Casimir inequalities for the spin-½ Heisenberg J₂–J₃ chain

Each site n ∈ ℤ has a spin Sₙ of length ½ (ħ = 1), and

H = Σₙ [4 Sₙ·Sₙ₊₂ − Sₙ·Sₙ₊₃].

Bound the ground-state energy per site, e, in exact rationals by adding angular momenta.

Bounds and percentage ranges are rounded outwards (lower ends down, upper ends up). The gap and percentages come from the printed bounds.

Averaged over n, let x = ⟨Sₙ·Sₙ₊₂⟩ and y = ⟨Sₙ·Sₙ₊₃⟩, so that e = 4x − y. A block here is two groups of spins, with one coupling inside each and one between them. The pairs in a group of total length A add up to [A(A + 1) − Σs(s + 1)]/2, and groups of lengths A ≥ B have a scalar product in [−B(A + 1), AB]. A block's lowest level is a linear inequality on the means, and a linear program combines these.

Single bonds give x ≥ −3/4 and y ≤ 1/4, so e ≥ −3 − 1/4 = −13/4 = −3.25.

Blocks of three spins:
- S₃·(S₁ + S₅) ≥ −½×(1 + 1), so x ≥ −1/2 (the last optimum had −3/4).
Then e = 4x − y ≥ −2 − 1/4 = −9/4 = −2.25. An optimal point is x = −1/2, y = 1/4. Such blocks of four, five or six gain nothing in x and y alone.

Bring in the uncoupled p = ⟨Sₙ·Sₙ₊₁⟩ and q = ⟨Sₙ·Sₙ₊₄⟩, which must cancel in the end:
- With S₁ + S₃ + S₅ and S₂ + S₄ of lengths (½, 0), (½, 1), (3/2, 0) or (3/2, 1), −6 (S₂ + S₄)·(S₁ + S₃ + S₅) + 4 (S₁·S₃ + S₁·S₅ + S₃·S₅) + 3 S₂·S₄ is at least 0 − 3 − 9/4 = −21/4, −3 − 3 + 3/4 = −21/4, 0 + 3 − 9/4 = 3/4 or −9 + 3 + 3/4 = −21/4, so 11x − 12y − 24p + 4q ≥ −21/4.
- (S₁ + S₃ + S₅)² ≥ 3/4 (spin ½ or more) puts its three pairs' sum at or above (3/4 − 3×3/4)/2, so 2x + q ≥ −3/4.
- With S₁ + S₂ of length 0 or 1, −2 S₅·(S₁ + S₂) + S₁·S₂ is at least 0 − 3/4 = −3/4 or −1 + 1/4 = −3/4, so −2y + p − 2q ≥ −3/4.
Then e = (47/20)x + (1/60)(11x − 12y − 24p + 4q) + (11/15)(2x + q) + (2/5)(−2y + p − 2q) ≥ −47/40 − 7/80 − 11/20 − 3/10 = −169/80 = −2.1125. An optimal point is x = −1/2, y = 9/80, p = −1/40, q = 1/4.

All two-group blocks of up to six among seven consecutive spins, with 6 unknowns, stay at −169/80. The uncoupled p and q were picked with hindsight, by trying subsets of the means in this program's certificate.

From above, take products of blocks in which two groups at full length are coupled to their least total spin. The projection theorem gives the moments, and a bond between blocks has their product. Periods of 1, 2, 3, 4 and 6 sites were searched.
- Single spins, repeated every four sites: point S₁, S₂ up and S₃, S₄ down. Then x = −1/4 and y = (−2×1/4 + 2×1/4)/4 = 0, so e ≤ −1.
- Pairs, repeated every four sites: couple S₁ with S₃ to a singlet, so that ⟨S₁·S₃⟩ = −3/4; likewise S₂ with S₄. Then x = (−2×3/4 + 2×0)/4 = −3/8 and y = 0, so e ≤ −3/2 = −1.5.
- Up to four spins: nothing lower was found.

Numerically, weighted clusters of 13 spins certify e ≥ −1.850 (2 s), and a matrix-product state of bond dimension 32 certifies e ≤ −1.787 (1 s). The gap between the rational bounds −169/80 and −3/2 is 0.613, about 34% of |e| ≈ 1.787. By the numerical bounds, the rational lower bound's own error is 42 to 54% of that gap.

The matrix-product state has x = −0.4384, y = 0.0341, p = −0.0159 and q = 0.1776 (uncertified). Its excess over −169/80 is the sum of each inequality's slack times its multiplier:

inequality | slack | multiplier | product
x ≥ −1/2 | 0.0616 | 47/20 | 0.1448
11x − 12y − 24p + 4q ≥ −21/4 | 1.1104 | 1/60 | 0.0185
2x + q ≥ −3/4 | 0.0508 | 11/15 | 0.0373
−2y + p − 2q ≥ −3/4 | 0.3107 | 2/5 | 0.1243

These products, from the rounded means, add up to 0.3249.